Raising a lower bound with dressed operators: the π electrons of cytosine with its H9–N1–C2–N8 dihedral at 150°

Cytosine (C₄H₅N₃O, SMILES Nc1cc[nH]c(=O)n1, with its heavy atoms numbered from the left), turned about its N1–C2 bond so that the dihedral H9–N1–C2–N8 is 150° (from 0°). Bond lengths in Å: C3–C4 1.35; C6–O 1.21; C2–N8 1.31. We keep 8 electrons in 7 localized RHF/6-31G orbitals, and freeze the other 50. Filled in the mean field: 1 = p(N5), 2 = π(C6–O), 3 = π(C2–N8), 4 = π(C3–C4). Empty: 5 = π*(C3–C4), 6 = π*(C2–N8), 7 = π*(C6–O).

Let a_p and b_p remove an up and a down electron from orbital p, and E_pq = a_p†a_q + b_p†b_q. Then H = Σ h_pq E_pq + ½ Σ (pq|rs) (E_pq E_rs − δ_qr E_ps) is defined by these rounded integrals, with h_pq = h_qp and (pq|rs) = (qp|rs) = (rs|pq). Any others are set to zero. That can drop small repulsion integrals, apart from their mean field, which we add to h. With that and the rounding, this H is only a model of the active space. Energies are in millihartree.
h11 = −2544, h22 = −2375, h33 = −2374, h44 = −2162, h55 = −1907, h66 = −1784, h77 = −2122, h12 = −64, h13 = −66, h14 = −79, h15 = −84, h16 = −33, h17 = −42, h23 = −108, h24 = 22, h26 = −5, h27 = −107, h34 = −56, h35 = 16, h36 = 69, h37 = −80, h45 = 75, h46 = −22, h47 = 29, h56 = −69, h57 = 17, h67 = −12
(11|11) = 570, (11|22) = 244, (11|33) = 225, (11|44) = 257, (11|55) = 348, (11|66) = 203, (11|77) = 316, (22|22) = 610, (22|33) = 245, (22|44) = 152, (22|55) = 166, (22|66) = 185, (22|77) = 472, (33|33) = 495, (33|44) = 232, (33|55) = 216, (33|66) = 409, (33|77) = 336, (44|44) = 435, (44|55) = 415, (44|66) = 296, (44|77) = 190, (55|55) = 478, (55|66) = 249, (55|77) = 211, (66|66) = 492, (66|77) = 244, (77|77) = 511
(15|15) = 58, (17|17) = 35, (27|27) = 128, (36|36) = 97, (37|37) = 51, (45|45) = 108, (46|46) = 37, (67|67) = 15
(11|15) = 95, (11|16) = 33, (11|17) = −73, (11|23) = 16, (11|27) = 42, (11|37) = 28, (11|45) = −55, (11|56) = 15, (11|57) = −39, (22|13) = 20, (22|15) = 27, (22|17) = 48, (22|26) = 34, (22|27) = −116, (22|36) = −35, (22|37) = 55, (22|47) = −25, (33|17) = 21, (33|27) = 53, (33|35) = −38, (33|36) = −73, (33|37) = −66, (33|46) = 42, (33|56) = 20, (33|67) = 49, (44|15) = −48, (44|26) = −15, (44|27) = 25, (44|35) = 18, (44|36) = 37, (44|45) = 34, (44|46) = −44, (44|47) = 21, (44|56) = −35, (55|14) = 26, (55|15) = −39, (55|17) = −33, (55|27) = 27, (55|34) = −18, (55|35) = 31, (55|36) = 19, (55|45) = −42, (55|46) = −46, (55|47) = 17, (55|56) = −19, (66|14) = −17, (66|16) = −25, (66|23) = −18, (66|26) = −19, (66|27) = 34, (66|34) = 37, (66|35) = −20, (66|36) = 40, (66|37) = −55, (66|45) = 47, (66|46) = 55, (66|67) = 21, (77|13) = 24, (77|15) = 39, (77|17) = 44, (77|23) = 28, (77|26) = 18, (77|27) = 21, (77|35) = −16, (77|36) = −57, (77|37) = 51, (77|47) = −27, (77|56) = 15
(12|27) = 22, (14|45) = −31, (15|17) = −21, (23|27) = 20, (23|37) = 18, (26|27) = −15, (34|36) = 17, (34|45) = 15, (35|36) = 16, (35|45) = −15, (36|37) = 23, (36|67) = −28, (37|67) = −21, (45|56) = −27

E₀ is the lowest energy of this finite-basis H for 8 electrons with total spin 0. ⟨H⟩ is linear in the moments γ_pq = ⟨E_pq⟩ and Γ(pq|rs) = ⟨E_pq E_rs⟩ − δ_qr γ_ps, the spin-free one- and two-electron reduced density matrices (RDMs). As H is real, we can take the state to be real, with γ_pq = γ_qp and Γ(pq|rs) = Γ(rs|pq) = Γ(qp|sr). Minimizing ⟨H⟩ over all values of the moments that meet a chosen set of necessary conditions is a semidefinite program, and gives a lower bound (the variational 2-RDM method, or bootstrap).

Our operators are the excitations E_pq, the triplet excitations M_pq = √6 b_p†a_q, the singlet pairs S_pq = b_q a_p + b_p a_q, the triplet pairs T_pq = √6 a_q a_p, the hole pairs S† and T†, and c_p = √2 a_p and c†. The square roots only clear fractions. Averaging a state over all directions of its spin leaves γ and Γ unchanged, so we always do so, for trial states too. Then γ and Γ determine the averages of our operators' products. Normal ordering gives
⟨S_pq†S_rs⟩ = Γ(pr|qs) + Γ(ps|qr)
⟨T_pq†T_rs⟩ = Γ(pr|qs) − Γ(ps|qr)
For holes, add 2δ_pq w_rs + 2δ_rs w_pq − δ_ps w_rq − δ_rq w_ps to each Γ(pq|rs), where w = δ − γ.

The N-representability conditions that we impose are:
- Sum rules, two for the number of electrons and one for the total spin: Σ γ_pp = 8, Σ_r Γ(pq|rr) = 7γ_pq and Σ_r Γ(pr|rq) = −2γ_pq.
- Box bounds: 0 ≤ γ_pp ≤ 2, 0 ≤ Γ(pp|qq) ≤ 4, and any other γ is within ±1 and Γ within ±2.
- ⟨A†A⟩ ≥ 0 for each single operator A above.
- The square O†O has ⟨O†O⟩ ≥ 0 for every real combination O of the operators in a chosen basis, so that their moment matrix ⟨A†B⟩ is positive semidefinite. It has a block for each type of operator, and the constant 1 counts as type E. Complete blocks give the P (S, T), Q (S†, T†) and G (E, M) conditions.

This H is small enough to diagonalize, so we do that first. To make a trial state, we take the main kets of the exact lowest state, and optimize and round their amplitudes. This trial state, which we don't normalize, gives an upper bound. In its kets, pq creates the singlet pair a_p†b_q† + a_q†b_p†, and pp creates a_p†b_p†.
ψ = 200|11 22 33 44⟩ − 29|11 22 33 55⟩ − 27|11 33 44 77⟩ − 22|11 22 44 66⟩ − 9|22 33 44 55⟩ − 7|11 22 44 77⟩ + 7|11 27 33 44⟩ − 6|11 22 34 55⟩ + 6|11 22 36 44⟩ − 6|11 22 44 56⟩ − 5|11 22 33 45⟩ − 5|11 22 33 66⟩ − 5|22 33 44 77⟩ − 4|11 22 44 67⟩ + 4|11 33 44 67⟩ + 4|22 33 44 57⟩ + 3|11 22 35 44⟩ + 3|11 22 55 66⟩ − 3|11 23 44 66⟩ − 3|11 26 33 44⟩ + 3|11 33 55 77⟩ + 3|11 44 66 77⟩ − 2|11 22 33 46⟩ − 2|11 22 36 55⟩ − 2|11 22 44 55⟩ + 2|11 22 45 66⟩ − 2|12 33 44 77⟩ − 2|17 22 33 55⟩ − |11 22 33 57⟩ + |11 22 35 46⟩ − |11 23 44 56⟩ + |11 24 33 55⟩ + |11 26 33 55⟩ − |11 27 44 66⟩ − |11 35 44 77⟩ − |11 36 44 77⟩ + |11 37 44 66⟩ − |14 22 33 55⟩ − |22 33 44 56⟩ + |33 44 55 77⟩
Its energy is U ≈ −11434.061, and its correlation energy, counted from its first ket, is 54. The orbitals hold 1.99, 1.96, 1.96, 1.95, 0.05, 0.03 and 0.04 electrons, each rounded separately. By the gap we mean U minus the lower bound, and by a gain or loss a rise or fall of the lower bound. We also solve with complete blocks beforehand, and use that bound and E₀ to judge our progress and decide when to stop.

We start with these operators in the basis:
Complete blocks: E, M
The bound is then −11476.8.

The solver's cost grows with the size of the moment matrix, so here we add dressed operators: fixed combinations of up to 6 terms, each of which takes only one row. To find candidates, we take the matrix that each block would have if it were complete, as 1 − θ times its value at the minimizer plus θ times its value in ψ. We search it for small submatrices with a negative eigenvalue, and round the lowest eigenvectors of the most promising. There are three ways to use each: imposing only its own square, adding it to the basis as one operator, so that it can mix with the others in its block, and adding each of its terms separately. Each way includes the one before. At each step we try each candidate as one operator, and keep the one that gains most. Afterwards we compare the three ways for the winner and a random sample of the others. Choices are made before rounding, and ties or very near ties are broken arbitrarily. Gains, losses and computed bounds follow from the rounded gaps, so a very small gain or loss shows as zero. Moments, matrix entries, weights and other diagnostics are each rounded from unrounded values, so they can disagree in the last digits, or show as zero when small. Numbers are computed in floating point unless they are called proved. Proved bounds are rounded outwards, and the windows between them come from the printed numbers, as do percentages. By the minimizer we mean the optimal moments, taken near their analytic centre if they aren't unique.

The dual solution is a certificate: it writes ⟨H⟩ as the bound plus nonnegative terms, such as weighted squares. A term's slack is its value in ψ, so the slacks add up to the gap and show where the bound, or ψ, falls short. In a tight certificate, an operator's square can therefore have a large weight only if the operator nearly annihilates ψ. A certificate's split into squares isn't unique, so squares that we quote in different places can come from different splits. If a square averages to −v at the minimizer, forcing it up to zero should raise the bound by about kv²/2, where k is its stiffness. A new operator often gains more than that, since it allows other squares too. One extra solve gives the stiffness of every square: 1/k = gᵀ(∇²Φ)⁻¹g, where g is the gradient of that average with respect to the independent moments, and Φ = −μ Σ log det is the interior-point solver's barrier, summed over the blocks and scalar inequalities, at the central path's point with μ = gap/200.

Step 1. The gap is 42.7. We try 14 candidates, and show 6.
The minimizer has γ55 = 0.12 (0.05 in ψ) and γ14 = 0.028 (0.002 in ψ; coefficient −158 in ⟨H⟩, counting every term with this moment). For A = T15†, B = T17†, C = T45† and D = T16†,
⟨A†A⟩ = 6 − 3γ11 − 3γ55 + Γ(11|55) − Γ(15|51) = 0.027
⟨A†B⟩ = −3γ57 + Γ(11|57) − Γ(15|71) = 0.035, ⟨B†B⟩ = 6 − 3γ11 − 3γ77 + Γ(11|77) − Γ(17|71) = 0.04
⟨A†C⟩ = −3γ14 + Γ(14|55) − Γ(15|54) = −0.054, ⟨B†C⟩ = Γ(14|75) − Γ(15|74) = 0.023, ⟨C†C⟩ = 6 − 3γ44 − 3γ55 + Γ(44|55) − Γ(45|54) = 0.04
⟨A†D⟩ = −3γ56 + Γ(11|56) − Γ(15|61) = −0.04, ⟨B†D⟩ = −3γ67 + Γ(11|67) − Γ(16|71) = 0.02, ⟨C†D⟩ = Γ(14|65) − Γ(15|64) = 0.01, ⟨D†D⟩ = 6 − 3γ11 − 3γ66 + Γ(11|66) − Γ(16|61) = 0.07
So O = A − 0.7B + 0.7C + 0.4D has ⟨O†O⟩ = −0.11, against 0.006 in ψ.
θ | O | ⟨O†O⟩ | in ψ | k | kv²/2 | gain from its square | as one operator | as separate terms
0 | S66 + 0.5 S77 + 0.3 S33 + 0.2 S44 | −0.18 | 0.26 | 39 | 0.6 | 0.8 | 0.8 | 2.3
0 | S33† + 0.9 S11† + 0.9 S22† + 0.4 S77† + 0.2 S66† | −0.75 | 0.25 | 6.0 | 1.7 | 2.7 | 2.7 | 5.4
0.7 | S22† + 0.7 S11† + 0.2 S77† | −0.21 | 0.019 | 37 | 0.8 | 2.0 | 2.0 | 2.8
0 | S22† + 0.9 S11† + 0.8 S33† + 0.4 S77† | −0.63 | 0.24 | 8.2 | 1.6 | 3.1 | 3.1 | 4.5
0 | S22† + 0.2 S77† | −0.053 | 0.021 | 410 | 0.6 | 1.5 | 1.5 | 2.0
0 | T15† − 0.7 T17† + 0.7 T45† + 0.4 T16† | −0.11 | 0.006 | 91 | 0.6 | 1.2 | 1.2 | 1.3
We keep S22† + 0.9 S11† + 0.8 S33† + 0.4 S77†. Since S33† puts an electron into the nearly full π(C2–N8), it nearly annihilates ψ, and its square averages to only 0.062 there.

Step 2. The gap is 39.6. We try 15 candidates, and show 5.
Slack in each block or other part of the certificate, leaving out any that rounds to zero: E 23.7, M 13.4, S† 2.5.
Terms with most slack, taking at most one from each block: the square of E66 + 0.84 E44 + 0.72 E33 − 4.19 + … with weight 247 has 6; the square of M15 − 0.57 M46 + 0.39 M22 + 0.36 M33 + … with weight 20 has 2.5; the square of S22† + 0.9 S11† + 0.8 S33† + 0.4 S77† with weight 10 has 2.5.
The off-diagonal moments that lower the minimizer's energy most, relative to ψ, are Γ(11|15) = −0.07 (0.00 in ψ; coefficient 190 in ⟨H⟩), Γ(45|45) = −0.38 (−0.28 in ψ; coefficient 108 in ⟨H⟩), Γ(36|36) = −0.33 (−0.21 in ψ; coefficient 97 in ⟨H⟩) and Γ(37|37) = −0.28 (−0.07 in ψ; coefficient 51 in ⟨H⟩).
The minimizer has Γ(46|46) = −0.29 (−0.05 in ψ; coefficient 37 in ⟨H⟩), Γ(36|36) = −0.33 (−0.21 in ψ; coefficient 97 in ⟨H⟩), Γ(37|37) = −0.28 (−0.07 in ψ; coefficient 51 in ⟨H⟩), Γ(33|33) = 1.88, Γ(34|34) = 0.01, Γ(44|44) = 1.87, Γ(47|47) = −0.02, Γ(66|66) = 0.062, Γ(67|67) = 0.003 and Γ(77|77) = 0.08. For O = S66 + 0.5 S77 + 0.2 S33 + 0.2 S44,
⟨O†O⟩ = 2Γ(66|66) + 0.5Γ(77|77) + 0.08Γ(33|33) + 0.08Γ(44|44) + 2Γ(67|67) + 0.8Γ(36|36) + 0.8Γ(46|46) + 0.4Γ(37|37) + 0.4Γ(47|47) + 0.16Γ(34|34) = 0.464 (diagonal) − 0.608 (cross terms) = −0.144, against 0.16 in ψ.
θ | O | ⟨O†O⟩ | in ψ | k | kv²/2 | gain from its square | as one operator | as separate terms
0 | S66 + 0.5 S77 + 0.2 S33 + 0.2 S44 | −0.14 | 0.16 | 43 | 0.4 | 0.5 | 0.5 | 1.7
0 | S44† + 0.8 S11† − 0.3 S17† + 0.3 S55† + 0.2 S66† | −0.32 | 0.18 | 26 | 1.3 | 2.3 | 2.3 | 4.2
0 | S11† + 0.8 S44† + 0.3 S55† | −0.18 | 0.085 | 33 | 0.5 | 1.4 | 1.4 | 1.7
0.7 | S44† + 0.8 S11† − 0.4 S17† + 0.2 S55† + 0.1 S66† | −0.26 | 0.029 | 34 | 1.1 | 2.8 | 2.8 | 4.2
0.7 | T15† − 0.6 T17† + 0.6 T45† + 0.3 T16† | −0.10 | 0.004 | 130 | 0.7 | 1.3 | 1.3 | 1.4
We keep S44† + 0.8 S11† − 0.4 S17† + 0.2 S55† + 0.1 S66†. To see why S44† and S55† go together, note that S44†|11 22 33 55⟩ = S55†|11 22 33 44⟩. These kets have amplitudes −29 and 200 in ψ, so they cancel in S44† + 0.14 S55†. Its square averages to 0.0043 in ψ, against 0.084 for S44† alone.

Step 3. The gap is 36.8. We try 14 candidates, and show 5.
The minimizer has Γ(36|36) = −0.33 (−0.21 in ψ; coefficient 97 in ⟨H⟩), Γ(37|37) = −0.28 (−0.07 in ψ; coefficient 51 in ⟨H⟩), Γ(46|46) = −0.26 (−0.05 in ψ; coefficient 37 in ⟨H⟩), Γ(33|33) = 1.88, Γ(34|34) = 0.02, Γ(44|44) = 1.86, Γ(47|47) = −0.03, Γ(66|66) = 0.064, Γ(67|67) = 0.005 and Γ(77|77) = 0.09. For O = S66 + 0.5 S77 + 0.2 S33 + 0.1 S44,
⟨O†O⟩ = 2Γ(66|66) + 0.5Γ(77|77) + 0.08Γ(33|33) + 0.02Γ(44|44) + 2Γ(67|67) + 0.8Γ(36|36) + 0.4Γ(46|46) + 0.4Γ(37|37) + 0.2Γ(47|47) + 0.08Γ(34|34) = 0.361 (diagonal) − 0.474 (cross terms) = −0.113, against 0.065 in ψ.
θ | O | ⟨O†O⟩ | in ψ | k | kv²/2 | gain from its square | as one operator | as separate terms
0 | S66 + 0.5 S77 + 0.2 S33 + 0.1 S44 | −0.11 | 0.065 | 65 | 0.4 | 0.8 | 0.8 | 1.1
0 | S11† − 0.9 S33† − 0.7 S44† − 0.3 S66† | −0.27 | 0.16 | 15 | 0.5 | 0.9 | 1.0 | 2.5
0.7 | S11† − 0.9 S33† − 0.7 S45† − 0.5 S44† − 0.2 S66† | −0.32 | 0.043 | 21 | 1.1 | 1.8 | 1.9 | 3.4
0 | T15† − 0.7 T17† + 0.6 T16† + 0.6 T45† − 0.3 T36† | −0.11 | 0.010 | 67 | 0.4 | 0.9 | 0.9 | 0.9
0.7 | T15† − 0.7 T17† + 0.6 T45† + 0.4 T16† − 0.2 T36† | −0.10 | 0.006 | 91 | 0.5 | 0.9 | 0.9 | 0.9
We keep S11† − 0.9 S33† − 0.7 S45† − 0.5 S44† − 0.2 S66†. Note that S33†|11 22 44 66⟩ = S66†|11 22 33 44⟩. These kets have amplitudes −22 and 200 in ψ, so they cancel in S33† + 0.11 S66†. Its square averages to 0.015 in ψ, against 0.062 for S33† alone.

Step 4. The gap is 34.9. We try 15 candidates, and show 6.
The minimizer has Γ(11|15) = −0.06 (0.00 in ψ; coefficient 190 in ⟨H⟩) and Γ(11|11) = 1.91 (1.99 in ψ). For A = S15†, B = S11† and C = S17†,
⟨A†A⟩ = 2 − γ11 − γ55 + Γ(11|55) + Γ(15|51) = 0.026
⟨A†B⟩ = −2γ15 + 2Γ(11|15) = −0.044, ⟨B†B⟩ = 4 − 4γ11 + 2Γ(11|11) = 0.052
⟨A†C⟩ = −γ57 + Γ(11|57) + Γ(15|71) = 0.019, ⟨B†C⟩ = −2γ17 + 2Γ(11|17) = 0.028, ⟨C†C⟩ = 2 − γ11 − γ77 + Γ(11|77) + Γ(17|71) = 0.04
So O = A + 0.8B − 0.7C has ⟨O†O⟩ = −0.049, against 0.0094 in ψ.
θ | O | ⟨O†O⟩ | in ψ | k | kv²/2 | gain from its square | as one operator | as separate terms
0 | S66 + 0.4 S77 − 0.3 S16 + 0.3 S46 + 0.2 S33 + 0.1 S44 | −0.11 | 0.065 | 79 | 0.5 | 0.9 | 0.9 | 1.2
0 | S66 + 0.4 S77 + 0.2 S33 + 0.1 S44 | −0.062 | 0.061 | 91 | 0.2 | 0.3 | 0.3 | 0.4
0.7 | S66 + 0.5 S36 + 0.4 S55 − 0.3 S16 + 0.1 S33 + 0.1 S44 | −0.059 | 0.0088 | 84 | 0.1 | 0.3 | 0.3 | 0.9
0.7 | S22† − 0.5 S27† − 0.2 S11† + 0.1 S77† − 0.04 S67† | −0.066 | 0.0018 | 460 | 1.0 | 2.4 | 3.0 | 4.7
0 | S11† + 0.7 S15† + 0.5 S16† − 0.4 S17† + 0.1 S55† | −0.087 | 0.020 | 310 | 1.2 | 1.8 | 2.5 | 3.8
0 | S15† + 0.8 S11† − 0.7 S17† | −0.049 | 0.0094 | 490 | 0.6 | 1.0 | 1.3 | 1.8
We keep S22† − 0.5 S27† − 0.2 S11† + 0.1 S77† − 0.04 S67†. Note that S22†|11 33 44 77⟩ = S77†|11 22 33 44⟩. These kets have amplitudes −27 and 200 in ψ, so they cancel in S22† + 0.14 S77†. Its square averages to 0.0040 in ψ, against 0.073 for S22† alone.

Step 5. The gap is 31.9. We try 15 candidates, and show 5.
θ | O | ⟨O†O⟩ | in ψ | k | kv²/2 | gain from its square | as one operator | as separate terms
0.7 | S66 + S77 + 0.3 S46 − 0.3 S55 + 0.2 S33 + 0.15 S22 | −0.20 | 0.024 | 20 | 0.4 | 0.7 | 0.7 | 0.9
0 | S11† + 0.7 S33† − 0.6 S44† + 0.2 S77† + 0.1 S56† − 0.1 S57† | −0.17 | 0.12 | 120 | 1.7 | 1.7 | 2.6 | 5.9
0.7 | S11† + 0.6 S15† + 0.4 S16† − 0.3 S44† − 0.1 S57† + 0.05 S77† | −0.091 | 0.011 | 280 | 1.2 | 2.2 | 3.8 | 6.7
0.7 | S11† + 0.6 S15† − 0.3 S44† − 0.06 S57† + 0.05 S77† | −0.063 | 0.0046 | 450 | 0.9 | 1.8 | 3.0 | 6.3
0 | T15† − 0.7 T17† + 0.6 T16† + 0.5 T45† − 0.4 T36† | −0.14 | 0.011 | 72 | 0.7 | 1.3 | 1.3 | 1.5
We keep S11† + 0.6 S15† + 0.4 S16† − 0.3 S44† − 0.1 S57† + 0.05 S77†. Since S44† puts an electron into the nearly full π(C3–C4), it nearly annihilates ψ, and its square averages to only 0.084 there.

Step 6. The gap is 28.08. We try 13 candidates, and show 5.
Off the diagonal, the energy is lowered most by Γ(15|15) = −0.24 (−0.09 in ψ; coefficient 58 in ⟨H⟩), Γ(45|45) = −0.36 (−0.28 in ψ; coefficient 108 in ⟨H⟩), Γ(36|36) = −0.30 (−0.21 in ψ; coefficient 97 in ⟨H⟩) and Γ(37|37) = −0.22 (−0.07 in ψ; coefficient 51 in ⟨H⟩).
The minimizer has γ55 = 0.12 (0.05 in ψ). For A = T15†, B = T17† and C = T45†,
⟨A†A⟩ = 6 − 3γ11 − 3γ55 + Γ(11|55) − Γ(15|51) = 0.007
⟨A†B⟩ = −3γ57 + Γ(11|57) − Γ(15|71) = 0.050, ⟨B†B⟩ = 6 − 3γ11 − 3γ77 + Γ(11|77) − Γ(17|71) = 0.04
⟨A†C⟩ = −3γ14 + Γ(14|55) − Γ(15|54) = −0.032, ⟨B†C⟩ = Γ(14|75) − Γ(15|74) = 0.01, ⟨C†C⟩ = 6 − 3γ44 − 3γ55 + Γ(44|55) − Γ(45|54) = 0.04
So O = A − 0.7B + 0.5C has ⟨O†O⟩ = −0.072, against 0.0033 in ψ.
θ | O | ⟨O†O⟩ | in ψ | k | kv²/2 | gain from its square | as one operator | as separate terms
0 | S77 + 0.9 S66 + 0.3 S33 + 0.2 S22 | −0.10 | 0.14 | 25 | 0.13 | 0.22 | 0.22 | 0.30
0 | S44† + 0.6 S11† − 0.6 S33† + 0.3 S55† | −0.058 | 0.084 | 130 | 0.22 | 0.31 | 1.10 | 3.08
0 | S33† + 0.5 S27† + 0.2 S66† + 0.1 S56† + 0.1 S77† | −0.059 | 0.050 | 320 | 0.56 | 1.03 | 1.75 | 4.74
0 | T15† − 0.7 T17† + 0.5 T45† + 0.3 T16† − 0.3 T36† | −0.10 | 0.005 | 120 | 0.60 | 1.18 | 1.18 | 1.29
0 | T15† − 0.7 T17† + 0.5 T45† | −0.072 | 0.0033 | 180 | 0.47 | 0.98 | 0.98 | 1.04
We keep S33† + 0.5 S27† + 0.2 S66† + 0.1 S56† + 0.1 S77†.

Step 7. The gap is 26.33. We try 14 candidates, and show 5.
Slack by part: E 15.2, M 7.4, S† 3.7.
Terms with most slack: the square of E66 + 0.67 E44 + 0.49 E36 − 2.09 + … with weight 141 has 4.1; the square of S33† + 0.71 S11† + 0.37 S27† + 0.26 S15† + … with weight 39 has 2.4.
The minimizer has γ55 = 0.12 (0.05 in ψ) and Γ(11|57) = 0.037 (0.005 in ψ; coefficient −78 in ⟨H⟩). For A = S15†, B = S17†, C = S11† and D = S34†,
⟨A†A⟩ = 2 − γ11 − γ55 + Γ(11|55) + Γ(15|51) = 0.011
⟨A†B⟩ = −γ57 + Γ(11|57) + Γ(15|71) = 0.022, ⟨B†B⟩ = 2 − γ11 − γ77 + Γ(11|77) + Γ(17|71) = 0.020
⟨A†C⟩ = −2γ15 + 2Γ(11|15) = −0.018, ⟨B†C⟩ = −2γ17 + 2Γ(11|17) = 0.022, ⟨C†C⟩ = 4 − 4γ11 + 2Γ(11|11) = 0.08
⟨A†D⟩ = Γ(13|54) + Γ(14|53) = 0.007, ⟨B†D⟩ = Γ(13|74) + Γ(14|73) = −0.005, ⟨C†D⟩ = 2Γ(13|14) = 0.01, ⟨D†D⟩ = 2 − γ33 − γ44 + Γ(33|44) + Γ(34|43) = 0.03
So O = A − 0.9B + 0.4C − 0.3D has ⟨O†O⟩ = −0.036, against 0.0052 in ψ.
θ | O | ⟨O†O⟩ | in ψ | k | kv²/2 | gain from its square | as one operator | as separate terms
0 | S66 + 0.7 S77 + 0.3 S46 + 0.2 S33 + 0.1 S22 + 0.1 S44 | −0.11 | 0.047 | 45 | 0.27 | 0.54 | 0.54 | 0.66
0 | S11† − 0.9 S34† + 0.7 S44† − 0.5 S17† − 0.5 S22† + 0.3 S55† | −0.15 | 0.080 | 37 | 0.42 | 0.61 | 1.46 | 4.46
0.7 | S15† − 0.8 S17† − 0.7 S22† − 0.1 S77† | −0.040 | 0.0030 | 88 | 0.07 | 0.13 | 1.31 | 2.13
0 | S15† − 0.9 S17† + 0.4 S11† | −0.030 | 0.0036 | 800 | 0.36 | 0.75 | 1.07 | 2.32
0 | S15† − 0.9 S17† + 0.4 S11† − 0.3 S34† | −0.036 | 0.0052 | 550 | 0.36 | 0.83 | 1.14 | 2.71
We keep S11† − 0.9 S34† + 0.7 S44† − 0.5 S17† − 0.5 S22† + 0.3 S55†.

Step 8. The gap is 24.87. We try 14 candidates, and show 4.
θ | O | ⟨O†O⟩ | in ψ | k | kv²/2 | gain from its square | as one operator | as separate terms
0.7 | S66 + S77 − 0.3 S55 + 0.17 S33 + 0.15 S22 | −0.088 | 0.012 | 27 | 0.10 | 0.20 | 0.20 | 0.28
0.7 | S22† − 0.9 S27† + 0.6 S45† + 0.2 S26† + 0.1 S77† | −0.054 | 0.0032 | 140 | 0.20 | 0.26 | 0.58 | 2.50
0.7 | S22† − 0.8 S27† + 0.7 S45† + 0.1 S77† | −0.045 | 0.0046 | 110 | 0.11 | 0.15 | 0.40 | 1.88
0.7 | T15† − 0.7 T17† + 0.5 T45† + 0.3 T16† − 0.2 T36† | −0.084 | 0.0046 | 130 | 0.46 | 0.94 | 0.94 | 0.98
We keep T15† − 0.7 T17† + 0.5 T45† + 0.3 T16† − 0.2 T36†.

Step 9. The gap is 23.93. We try 15 candidates, and show 6.
The minimizer has Γ(11|15) = −0.031 (0.000 in ψ; coefficient 190 in ⟨H⟩) and Γ(11|57) = 0.038 (0.005 in ψ; coefficient −78 in ⟨H⟩). For A = S15†, B = S17†, C = S11† and D = S13†,
⟨A†A⟩ = 2 − γ11 − γ55 + Γ(11|55) + Γ(15|51) = 0.018
⟨A†B⟩ = −γ57 + Γ(11|57) + Γ(15|71) = 0.020, ⟨B†B⟩ = 2 − γ11 − γ77 + Γ(11|77) + Γ(17|71) = 0.023
⟨A†C⟩ = −2γ15 + 2Γ(11|15) = −0.018, ⟨B†C⟩ = −2γ17 + 2Γ(11|17) = 0.025, ⟨C†C⟩ = 4 − 4γ11 + 2Γ(11|11) = 0.060
⟨A†D⟩ = −γ35 + Γ(11|35) + Γ(13|51) = 0.006, ⟨B†D⟩ = −γ37 + Γ(11|37) + Γ(13|71) = −0.005, ⟨C†D⟩ = −2γ13 + 2Γ(11|13) = 0.010, ⟨D†D⟩ = 2 − γ11 − γ33 + Γ(11|33) + Γ(13|31) = 0.013
So O = A − B + 0.6C − 0.6D has ⟨O†O⟩ = −0.045, against 0.0067 in ψ.
θ | O | ⟨O†O⟩ | in ψ | k | kv²/2 | gain from its square | as one operator | as separate terms
0.7 | S66 + 0.7 S77 + 0.3 S46 + 0.15 S33 + 0.1 S22 + 0.05 S44 | −0.076 | 0.011 | 47 | 0.14 | 0.25 | 0.25 | 0.54
0.7 | S66 + 0.8 S77 + 0.16 S33 + 0.1 S22 + 0.05 S44 | −0.060 | 0.011 | 41 | 0.07 | 0.14 | 0.14 | 0.35
0.7 | S22† − 0.9 S27† + 0.6 S45† + 0.3 S26† + 0.1 S77† | −0.055 | 0.0041 | 130 | 0.20 | 0.24 | 0.48 | 2.18
0.7 | S27† − 0.8 S22† − 0.3 S26† − 0.08 S77† | −0.027 | 0.0020 | 1000 | 0.36 | 0.78 | 1.21 | 2.01
0 | S15† − S17† + 0.6 S11† − 0.6 S13† | −0.045 | 0.0067 | 260 | 0.26 | 0.45 | 0.93 | 1.50
0.7 | T27† + 0.2 T17† − 0.2 T26† + 0.2 T37† | −0.014 | 0.0021 | 560 | 0.05 | 0.13 | 0.15 | 0.28
We keep S27† − 0.8 S22† − 0.3 S26† − 0.08 S77†.

Step 10. The gap is 22.72. We try 16 candidates, and show 5.
The minimizer has Γ(11|57) = 0.037 (0.005 in ψ; coefficient −78 in ⟨H⟩) and Γ(11|15) = −0.028 (0.000 in ψ; coefficient 190 in ⟨H⟩). For A = S15†, B = S17† and C = S11†,
⟨A†A⟩ = 2 − γ11 − γ55 + Γ(11|55) + Γ(15|51) = 0.015
⟨A†B⟩ = −γ57 + Γ(11|57) + Γ(15|71) = 0.019, ⟨B†B⟩ = 2 − γ11 − γ77 + Γ(11|77) + Γ(17|71) = 0.023
⟨A†C⟩ = −2γ15 + 2Γ(11|15) = −0.017, ⟨B†C⟩ = −2γ17 + 2Γ(11|17) = 0.021, ⟨C†C⟩ = 4 − 4γ11 + 2Γ(11|11) = 0.05
So O = A − 0.9B + 0.5C has ⟨O†O⟩ = −0.024, against 0.0048 in ψ.
θ | O | ⟨O†O⟩ | in ψ | k | kv²/2 | gain from its square | as one operator | as separate terms
0 | S11† − S17† + 0.9 S15† − 0.5 S44† − 0.1 S66† | −0.061 | 0.043 | 120 | 0.22 | 0.45 | 1.21 | 2.08
0 | S11† + 0.6 S34† + 0.4 S33† − 0.4 S44† − 0.1 S57† + 0.1 S77† | −0.039 | 0.032 | 240 | 0.18 | 0.25 | 0.58 | 1.90
0 | S44† + 0.7 S12† − 0.5 S33† + 0.2 S55† | −0.021 | 0.025 | 63 | 0.01 | 0.02 | 0.23 | 1.23
0 | S15† − 0.9 S17† + 0.5 S11† | −0.024 | 0.0048 | 660 | 0.19 | 0.32 | 0.86 | 1.20
0 | T27† + 0.7 T36† + 0.5 T37† + 0.3 T35† | −0.033 | 0.015 | 120 | 0.07 | 0.11 | 0.16 | 0.26
We keep S11† − S17† + 0.9 S15† − 0.5 S44† − 0.1 S66†.

Step 11. The gap is 21.51. We try 15 candidates, and show 5.
θ | O | ⟨O†O⟩ | in ψ | k | kv²/2 | gain from its square | as one operator | as separate terms
0 | S66 + S77 + 0.2 S22 + 0.2 S33 + 0.1 S11 + 0.1 S44 | −0.090 | 0.083 | 24 | 0.10 | 0.17 | 0.17 | 0.25
0 | S33† + 0.4 S25† + 0.14 S66† + 0.1 S56† + 0.1 S67† + 0.1 S77† | −0.021 | 0.041 | 430 | 0.09 | 0.13 | 0.50 | 1.41
0.7 | S15† − 0.9 S13† − 0.7 S17† − 0.6 S14† − 0.5 S34† + 0.5 S45† | −0.028 | 0.0017 | 150 | 0.06 | 0.12 | 0.15 | 1.03
0 | S36† − 0.8 S12† + 0.5 S35† + 0.5 S37† − 0.4 S33† | −0.034 | 0.010 | 98 | 0.06 | 0.09 | 0.18 | 1.04
0.7 | T27† + 0.4 T36† + 0.3 T37† − 0.1 T26† + 0.1 T35† | −0.015 | 0.0035 | 310 | 0.03 | 0.07 | 0.10 | 0.26
We keep S33† + 0.4 S25† + 0.14 S66† + 0.1 S56† + 0.1 S67† + 0.1 S77†.

Step 12. The gap is 21.01. We try 15 candidates, and show 5.
Off the diagonal, the energy is lowered most by Γ(45|45) = −0.34 (−0.28 in ψ; coefficient 108 in ⟨H⟩), Γ(37|37) = −0.17 (−0.07 in ψ; coefficient 51 in ⟨H⟩) and Γ(15|15) = −0.18 (−0.09 in ψ; coefficient 58 in ⟨H⟩).
The minimizer has Γ(46|46) = −0.187 (−0.05 in ψ; coefficient 37 in ⟨H⟩), Γ(36|36) = −0.268 (−0.21 in ψ; coefficient 97 in ⟨H⟩), Γ(37|37) = −0.171 (−0.07 in ψ; coefficient 51 in ⟨H⟩), Γ(33|33) = 1.91, Γ(34|34) = 0.03, Γ(44|44) = 1.90, Γ(47|47) = −0.02, Γ(66|66) = 0.0515, Γ(67|67) = 0.004 and Γ(77|77) = 0.066. For O = S66 + 0.4 S77 + 0.2 S33 + 0.1 S44,
⟨O†O⟩ = 2Γ(66|66) + 0.32Γ(77|77) + 0.08Γ(33|33) + 0.02Γ(44|44) + 1.6Γ(67|67) + 0.8Γ(36|36) + 0.4Γ(46|46) + 0.32Γ(37|37) + 0.16Γ(47|47) + 0.08Γ(34|34) = 0.315 (diagonal) − 0.338 (cross terms) = −0.023, against 0.061 in ψ.
θ | O | ⟨O†O⟩ | in ψ | k | kv²/2 | gain from its square | as one operator | as separate terms
0 | S66 + 0.4 S77 + 0.2 S33 + 0.1 S44 | −0.023 | 0.061 | 120 | 0.03 | 0.06 | 0.06 | 0.10
0 | S66 + S77 + 0.2 S22 + 0.2 S33 + 0.1 S11 + 0.1 S44 | −0.089 | 0.083 | 24 | 0.10 | 0.16 | 0.16 | 0.26
0 | S33† − 0.7 S14† − 0.6 S22† + 0.15 S66† + 0.1 S56† + 0.1 S67† | −0.032 | 0.024 | 66 | 0.03 | 0.03 | 0.13 | 1.00
0.7 | S15† − 0.9 S13† − 0.8 S17† − 0.6 S12† − 0.6 S14† − 0.5 S34† | −0.036 | 0.0029 | 100 | 0.06 | 0.14 | 0.22 | 0.82
0.7 | T27† + 0.6 T36† + 0.3 T37† − 0.2 T26† + 0.2 T35† + 0.1 T46† | −0.021 | 0.0040 | 170 | 0.04 | 0.06 | 0.11 | 0.30
We keep S15† − 0.9 S13† − 0.8 S17† − 0.6 S12† − 0.6 S14† − 0.5 S34†.

Step 13. The gap is 20.79. We try 15 candidates, and show 5.
θ | O | ⟨O†O⟩ | in ψ | k | kv²/2 | gain from its square | as one operator | as separate terms
0.7 | S77 + 0.9 S66 − 0.3 S55 + 0.15 S33 + 0.14 S22 | −0.057 | 0.0092 | 34 | 0.06 | 0.09 | 0.09 | 0.14
0 | S66 + S77 + 0.2 S33 + 0.1 S11 + 0.1 S22 + 0.1 S44 | −0.085 | 0.069 | 27 | 0.10 | 0.17 | 0.17 | 0.24
0 | S36† − 0.9 S12† + 0.5 S35† + 0.5 S37† − 0.4 S33† | −0.042 | 0.010 | 82 | 0.07 | 0.10 | 0.21 | 0.91
0 | T27† + 0.7 T36† + 0.5 T37† + 0.3 T35† | −0.025 | 0.015 | 130 | 0.04 | 0.06 | 0.10 | 0.16
0 | T27† + T36† + 0.5 T37† + 0.4 T17† + 0.3 T35† + 0.3 T46† | −0.056 | 0.017 | 73 | 0.11 | 0.15 | 0.17 | 0.28
We keep S36† − 0.9 S12† + 0.5 S35† + 0.5 S37† − 0.4 S33†.

Step 14. The gap is 20.58. We try 14 candidates, and show 5.
θ | O | ⟨O†O⟩ | in ψ | k | kv²/2 | gain from its square | as one operator | as separate terms
0 | S66 + 0.8 S77 + 0.2 S33 + 0.1 S22 + 0.1 S44 | −0.065 | 0.045 | 42 | 0.09 | 0.17 | 0.17 | 0.18
0 | S33† − 0.8 S12† + 0.15 S66† + 0.1 S56† + 0.1 S67† + 0.1 S77† | −0.032 | 0.033 | 280 | 0.14 | 0.28 | 0.69 | 1.40
0 | S12† − S33† − 0.15 S66† − 0.1 S56† − 0.1 S77† | −0.033 | 0.028 | 170 | 0.09 | 0.19 | 0.38 | 1.05
0 | T27† + 0.7 T36† + 0.5 T37† + 0.3 T35† | −0.020 | 0.015 | 130 | 0.03 | 0.05 | 0.09 | 0.15
0.7 | T27† + 0.6 T36† + 0.3 T37† − 0.2 T26† + 0.2 T35† + 0.2 T46† | −0.025 | 0.0048 | 170 | 0.05 | 0.09 | 0.14 | 0.26
We keep S33† − 0.8 S12† + 0.15 S66† + 0.1 S56† + 0.1 S67† + 0.1 S77†.

Step 15. The gap is 19.89. We try 14 candidates, and show 5.
θ | O | ⟨O†O⟩ | in ψ | k | kv²/2 | gain from its square | as one operator | as separate terms
0 | S66 + 0.8 S77 + 0.2 S33 + 0.1 S22 + 0.1 S44 | −0.090 | 0.045 | 44 | 0.18 | 0.31 | 0.31 | 0.34
0 | S66 + 0.8 S77 + 0.3 S46 + 0.2 S33 + 0.1 S22 + 0.1 S44 | −0.11 | 0.046 | 43 | 0.26 | 0.45 | 0.45 | 0.54
0.7 | S66 + S77 + 0.3 S46 − 0.3 S55 + 0.2 S33 + 0.14 S22 | −0.12 | 0.023 | 29 | 0.21 | 0.37 | 0.37 | 0.41
0 | S22† + 0.5 S45† − 0.4 S14† − 0.3 S35† + 0.15 S77† − 0.1 S67† | −0.024 | 0.013 | 93 | 0.03 | 0.02 | 0.09 | 0.69
0.7 | T27† + 0.2 T17† + 0.2 T36† + 0.2 T37† − 0.15 T26† | −0.011 | 0.0021 | 740 | 0.04 | 0.09 | 0.09 | 0.21
We keep S66 + 0.8 S77 + 0.3 S46 + 0.2 S33 + 0.1 S22 + 0.1 S44. Note that S77|11 33 44 77⟩ = S22|11 22 33 44⟩. These kets have amplitudes −27 and 200 in ψ, so they cancel in S77 + 0.14 S22. Its square averages to 0.0087 in ψ, against 0.078 for S77 alone.

Step 16. The gap is 19.44. We try 14 candidates, and show 4.
Slack by part: E 10.1, M 5.3, S 0.4, S† 3.5, T† 0.1.
Terms with most slack: the square of E66 + 0.75 E44 − 0.55 E77 − 1.63 + … with weight 108 has 3.1; the square of S33† − 0.42 S36† + 0.32 S44† + 0.3 S11† + … with weight 64 has 1.6.
θ | O | ⟨O†O⟩ | in ψ | k | kv²/2 | gain from its square | as one operator | as separate terms
0 | S22† + 0.6 S45† + 0.15 S77† − 0.1 S67† | −0.014 | 0.011 | 200 | 0.02 | 0.02 | 0.12 | 0.53
0 | T27† + 0.7 T36† + 0.5 T37† + 0.4 T17† + 0.2 T35† + 0.2 T46† | −0.036 | 0.014 | 160 | 0.10 | 0.15 | 0.16 | 0.25
0.7 | T27† + 0.5 T36† + 0.3 T37† − 0.2 T26† + 0.1 T35† + 0.1 T46† | −0.018 | 0.0033 | 260 | 0.04 | 0.08 | 0.10 | 0.25
0.7 | T27† + 0.3 T36† + 0.3 T37† − 0.2 T26† + 0.1 T35† | −0.014 | 0.0034 | 440 | 0.04 | 0.09 | 0.12 | 0.20
We keep T27† + 0.7 T36† + 0.5 T37† + 0.4 T17† + 0.2 T35† + 0.2 T46†.

Step 17. The gap is 19.28. We try 15 candidates, and show 5.
θ | O | ⟨O†O⟩ | in ψ | k | kv²/2 | gain from its square | as one operator | as separate terms
0 | S55 − S77 + 0.6 S67 + 0.5 S66 − 0.2 S22 + 0.2 S44 | −0.12 | 0.041 | 12 | 0.09 | 0.12 | 0.13 | 0.27
0.7 | S55 − 0.9 S77 + 0.8 S67 + 0.15 S44 − 0.14 S22 − 0.1 S34 | −0.10 | 0.010 | 15 | 0.08 | 0.11 | 0.15 | 0.27
0 | S36 + 0.4 S37 − 0.4 S67 + 0.3 S45 + 0.3 S66 | −0.0078 | 0.0066 | 920 | 0.03 | 0.05 | 0.10 | 0.17
0 | T15† − 0.6 T14† + 0.6 T45† − 0.3 T12† − 0.3 T17† + 0.2 T47† | −0.017 | 0.0077 | 330 | 0.05 | 0.09 | 0.15 | 0.19
0.7 | T15† − 0.5 T17† + 0.4 T45† − 0.3 T14† + 0.1 T25† | −0.010 | 0.0024 | 1000 | 0.05 | 0.12 | 0.17 | 0.19
We keep T15† − 0.5 T17† + 0.4 T45† − 0.3 T14† + 0.1 T25†.

With 17 dressed operators, the bound is −11453.17 and the gap is 19.11. We stop here to keep the program small. The operators' squares alone would leave a gap of 24.71, and their separate terms (41 operators) would leave 17.82.
For comparison, a greedy search with up to 17 plain operators, which also adds many operators at once and prunes them, picks these, with the gap after each: S11†, S15†, S17†, S22†, S27†, S33†, S44†, S55†, S57†, S66† and S77† → 24.83; S56† → 23.50; S67† → 22.33; S45† → 21.55; S26† → 21.02; S34† → 20.56. It takes one more step, to a gap of 20.30 with 17 operators added in all, but we undo it because it gains less per operator than this search's threshold for a last step, about 1.4% of the gap. For the dressed operators the threshold was 0.5%, so the comparison isn't on equal terms.

Completing every block, which gives all of P, Q and G, would leave a gap of 14.15. Adding the T1 and T2 conditions as well, ⟨O†O + OO†⟩ ≥ 0 for every cubic O, would leave 2.147.

The sum-of-squares certificate for the conditions that we chose, rounded to rational numbers and verified in exact arithmetic, proves E₀ ≥ −11453.18. These are some of its main squares:
weight | operator | slack
186 | E66 + 0.75 E33 + 0.36 E45 − 2.22 + … | 2.5
125 | E45 + 0.23 E22 + 0.22 E77 − 0.44 + … | 0.8
120 | E27 + 0.15 E72 + 0.15 E77 − 0.18 + … | 0.3
102 | E77 + 0.85 E22 − 0.7 E55 − 1.29 + … | 2.3
82 | E36 + 0.44 E37 + 0.25 E17 + 0.16 E63 + … | 0.8
28 | M27 + 0.2 M77 − 0.18 M67 − 0.16 M72 + … | 0.5
The sum E33 + E66 counts the electrons in π(C2–N8) and π*(C2–N8) together, and that number fluctuates much less than its parts: its variance is 0.014 in ψ, against 0.057 for E66 alone.

With the trial state, we have proved −11453.18 ≤ E₀ ≤ −11434.06, a window of 19.12, or 35% of ψ's correlation energy. Our earlier diagonalization gave E₀ ≈ −11435.90, so the lower bound is off by 17.28 and the upper by 1.84.